Three-spin clusters in a Heisenberg magnet on a graph of five sites and six bonds

Site i has spin sᵢ and spin vector Sᵢ (ħ = 1). Enclose the lowest eigenvalue E₀ of
  (a) H = 2S₁·S₂ + 2S₁·S₃ + S₂·S₃ + 2S₂·S₄ + 2S₃·S₄ + 2S₃·S₅, with all spins 1/2
  (b) H = 3S₁·S₂ + 4S₁·S₃ + 3S₂·S₃ + 3S₂·S₄ + 4S₃·S₄ + S₃·S₅, with all spins 1/2
  (c) H = 2S₁·S₂ + 3S₁·S₃ + S₂·S₃ + 2S₂·S₄ + 3S₃·S₄ + S₃·S₅, with all spins 1/2

Bounds are rounded outwards (lower ones down, upper ones up). Percentages come from the rounded numbers as printed.

(a) Giving each term its own lowest eigenvalue, E₀ ≥ −33/4. On the doublets of three spins ½, the swaps 2Sᵢ·Sⱼ + ½ act as reflections in mirrors 60° apart. So a cluster with couplings u, v, w has the levels −(u + v + w)/4 ± R/2, with R² = u² + v² + w² − uv − uw − vw, and a quartet at (u + v + w)/4. Split H into these parts:
  S₁·S₂ + S₁·S₃ has R² = 1 + 1 − 1 = 1, minimum −1
  S₁·S₂ + S₂·S₄ has R² = 1, minimum −1
  S₁·S₃ + S₃·S₅ has R² = 1, minimum −1
  S₂·S₃ + S₂·S₄ + S₃·S₄ has R² = 1 + 1 + 1 − 1 − 1 − 1 = 0, minimum −3/4
  S₃·S₄ + S₃·S₅ has R² = 1, minimum −1
The shared terms add up: 1 + 1 = 2 for S₁·S₂, S₁·S₃, S₂·S₄, S₃·S₅, S₃·S₄. So E₀ ≥ −19/4 = −4.75.

For an upper bound, take 2a + 2b − c, where a = (1,2)(3,5), b = (1,3)(2,4), c = (1,4)(2,5) are products of singlets (↑↓ − ↓↑)/√2, with the free spin up. Between two of them, Sᵢ·Sⱼ is −3/4 or 3/4 times the overlap if their bonds link i to j in an odd or even number of steps, and otherwise 0. So
  ⟨a|H|a⟩ = (3/4)(−2 − 2) = −3
  ⟨a|b⟩ = 1/4, ⟨a|H|b⟩ = (3/16)(−2 − 2 + 1 − 2 − 2 − 2) = −27/16
  ⟨a|c⟩ = 1/4, ⟨a|H|c⟩ = (3/16)(−2 − 2 + 1 + 2 + 2 − 2) = −3/16
  ⟨b|H|b⟩ = (3/4)(−2 − 2) = −3
  ⟨b|c⟩ = 1/4, ⟨b|H|c⟩ = (3/16)(2 − 2 − 1 − 2 + 2 + 2) = 3/16
  ⟨c|H|c⟩ = (3/4)(0) = 0
and ⟨H⟩ = [4·(−3) + 8·(−27/16) − 4·(−3/16) + 4·(−3) − 4·(3/16)]/[4 + 8·(1/4) − 4·(1/4) + 4 − 4·(1/4) + 1] = −25/6 ≤ −4.1666.

Hence −4.75 ≤ E₀ ≤ −4.1666, a gap of 14% of the trial energy's depth below the spectrum's mean (at 0). Numerically (uncertified) E₀ ≈ −4.1885, so the lower bound has 96% of the slack.

(b) Term by term, E₀ ≥ −27/2. Split H into these parts:
  3S₁·S₂ + 3S₁·S₃ has R² = 9 + 9 − 9 = 9, minimum −3
  (1/2)S₁·S₃ + (1/2)S₃·S₄ has R² = 1/4 + 1/4 − 1/4 = 1/4, minimum −1/2
  (1/2)S₁·S₃ + (1/2)S₃·S₅ has R² = 1/4, minimum −1/2
  3S₂·S₃ + 3S₂·S₄ + 3S₃·S₄ has R² = 9 + 9 + 9 − 9 − 9 − 9 = 0, minimum −9/4
  (1/2)S₃·S₄ + (1/2)S₃·S₅ has R² = 1/4, minimum −1/2
Here 3 + 1/2 + 1/2 = 4 for S₁·S₃; 1/2 + 3 + 1/2 = 4 for S₃·S₄; 1/2 + 1/2 = 1 for S₃·S₅. So E₀ ≥ −27/4 = −6.75.

For an upper bound, take the state with
  S₁ + S₄ (spin 1) and S₂ + S₃ (spin 1) coupled to spin 0, with scalar product −2
  S₅ᶻ = 1/2
In a group of sites at its largest spin p, Sᵢ acts as sᵢ/p times the group's spin, and an inner bond gives sᵢsⱼ. A bond between separate factors of the state gives ⟨Sᵢᶻ⟩⟨Sⱼᶻ⟩. This gives ⟨H⟩ = 3·(−1/2) + 4·(−1/2) + 3·(1/4) + 3·(−1/2) + 4·(−1/2) = −25/4 = −6.25.

Hence −6.75 ≤ E₀ ≤ −6.25, a gap of 8.0% of the trial energy's depth below the spectrum's mean (at 0). Numerically E₀ ≈ −6.2991, so the lower bound has 90% of the slack.

(c) Term by term, E₀ ≥ −9. Split H into these parts:
  2S₁·S₂ + 2S₁·S₃ has R² = 4 + 4 − 4 = 4, minimum −2
  (1/2)S₁·S₃ + (1/2)S₃·S₄ has R² = 1/4, minimum −1/2
  (1/2)S₁·S₃ + (1/2)S₃·S₅ has R² = 1/4, minimum −1/2
  S₂·S₃ + 2S₂·S₄ + 2S₃·S₄ has R² = 1 + 4 + 4 − 2 − 2 − 4 = 1, minimum −7/4
  (1/2)S₃·S₄ + (1/2)S₃·S₅ has R² = 1/4, minimum −1/2
Here 2 + 1/2 + 1/2 = 3 for S₁·S₃; 1/2 + 2 + 1/2 = 3 for S₃·S₄; 1/2 + 1/2 = 1 for S₃·S₅. So E₀ ≥ −21/4 = −5.25.

For an upper bound, take the state with
  S₁ + S₄ (spin 1) and S₂ + S₃ (spin 1) coupled to spin 0, with scalar product −2
  S₅ᶻ = 1/2
This gives ⟨H⟩ = 2·(−1/2) + 3·(−1/2) + 1/4 + 2·(−1/2) + 3·(−1/2) = −19/4 = −4.75.

Hence −5.25 ≤ E₀ ≤ −4.75, a gap of 11% of the trial energy's depth below the spectrum's mean (at 0). Numerically E₀ ≈ −4.8136, so the lower bound has 87% of the slack.